Magnetization steps of spins 1/2 on a 17-site fragment of the kagome lattice

All 17 sites have spin s = 1/2. H = Σ J Sᵢ·Sⱼ over 24 bonds:
J = 1 on the path 7–8–…–11, 1–2, 1–5, 2–3, 2–5, 3–6, 4–7, 4–8, 5–9, 5–10, 6–11, 7–12, 8–13, 9–13, 10–14, 11–14, 12–15, 13–16, 13–17, 15–16, 16–17
Bound the lowest energy E(S) of each total spin. With M the total Sᶻ, which M are provably the ground state's in H − hM?

Bounds on E(S) are rounded outwards (lower ones down, upper ones up), and the largest ε is rounded up. Gaps, steps and percentages come from the printed numbers.

The polarized state has E(17/2) = 24×0.25 = 6. A magnon Σ uᵢS⁻ᵢ lowers this by ε if εuᵢ = Σⱼ J sⱼ(uᵢ − uⱼ). Here Σⱼ J sⱼ is 1 on {1,3,4,6,12,14,15,17}, 1.5 on {2,7,11,16} and 2 on {5,8,9,10,13}. The largest ε is the top root of ε⁴ − (13/2)ε³ + (57/4)ε² − (97/8)ε + 51/16, just under 2.8831. Magnons are bosons whose hard cores and SᶻSᶻ repulsion (J > 0) only raise the energy, so E(17/2 − k) ≥ 6 − 2.8831k, and ε is the saturation field.

For S = 9/2, split H − 2M into solvable pieces, whose minima add up to a lower bound. S(A) sums the spins on the sites A, and a ⊗ b → c gives the sizes of two spins and of their sum. M′ is a piece's own M:
  S₂·S₃ − M′ is least at 1/2 ⊗ 1/2 → 0: −0.75 − 1×0 = −0.75; likewise S₆·S₁₁, S₇·S₁₂ and S₁₅·S₁₆
  S₃·S₆ − M′ is least at 1/2 ⊗ 1/2 → 0: −0.75 − 1×0 = −0.75; likewise S₁₂·S₁₅
  0.5 S(1,2,5)² − M′ is least at spin 1/2: 0.5×0.75 − 1×(1/2) = −0.125; likewise S(4,7,8)², S(10,11,14)² and S(13,16,17)²
  0.5 S(5,9,10)² − M′ is least at spin 1/2: 0.5×0.75 − 1×(1/2) = −0.125; likewise S(8,9,13)²
The pieces' fields total 1 on 1, 4, 14, 17; 2×1 = 2 on 2, 3, 5…13, 15, 16. The field missing on single spins costs at most 4×1×(1/2) = 2. Subtract the squares' s(s+1) terms, 6.75. The sum is −4×0.75 − 2×0.75 − 4×0.125 − 2×0.125 − 2 − 6.75 = −14, so at M = S, E(S) ≥ −14 + 2S.

A moment bound minimizes ⟨H⟩ requiring only ⟨O†O⟩ ≥ 0 for spin polynomials O of a given degree (at degree 3, scalars and vectors on connected sites), and that S² acts as S(S+1) in the moments used. From degree 2 it also uses two facts about a sector's lowest state: ⟨[H, Sᵢ·Sⱼ×Sₖ]⟩ = 0, and ⟨[O, [H, O]]⟩ ≥ 0 for O = Σ c Sᵢ·Sⱼ. At S = 9/2 the sizes are 30 (<0.1 s), 1090 (3 s) and 2005 (7 s) moments. Certified bounds on E(S), with the pieces retuned for each S:
S | multiplets | magnons ≥ | pieces ≥ | degree 1 ≥ | degree 2 ≥ | degree 3 ≥ | trial ≤
15/2 | 16 | 3.116 | 3.000 | −4.564 | 3.063 | 3.116 | 3.117
13/2 | 119 | 0.233 | 0.000 | −6.503 | 0.412 | 0.444 | 0.445
11/2 | 544 | −2.650 | −2.500 | −8.102 | −1.836 | −1.670 | −1.597
9/2 | 1700 | −5.533 | −5.000 | −9.363 | −3.795 | −3.670 | −3.634
7/2 | 3808 | −8.416 | −7.000 | −10.287 | −5.305 | −5.122 | −4.933
5/2 | 6188 | −11.299 | −8.000 | −10.874 | −6.365 | −6.197 | −6.135
3/2 | 7072 | −14.182 | −8.000 | −11.155 | −6.961 | −6.797 | −6.670
1/2 | 4862 | −17.065 | −8.000 | −11.251 | −7.195 | −7.105 | −7.085

Relative to the spectrum's width, about 6 + 7.085 = 13.085, the worst gaps to the trial energies are 76% for magnons (at S = 1/2), 16% for pieces (at S = 7/2), 59% for degree 1 (at S = 15/2), 2.8% for degree 2 (at S = 7/2) and 1.4% for degree 3 (at S = 7/2).

M = S is lowest wherever its trial energy − hS is below the lower bound − hS′ of every other spin S′. That proves these steps below saturation:
  M = 1/2 between h = 0 and −6.797 + 7.085 = 0.288
  M = 3/2 between h = −6.67 + 7.105 = 0.435 and −6.197 + 6.67 = 0.473
  M = 5/2 between h = −6.135 + 6.797 = 0.662 and −5.122 + 6.135 = 1.013
  M = 9/2 between h = −3.634 + 5.122 = 1.488 and −1.67 + 3.634 = 1.964
  M = 13/2 between h = 0.445 + 1.67 = 2.115 and 3.116 − 0.445 = 2.671
  M = 15/2 between h = 3.117 − 0.444 = 2.673 and 6 − 3.117 = 2.883
The widest of these, at 13/17 of the full M, spans 19% of the saturation field. The table leaves M = 7/2 and 11/2 undecided.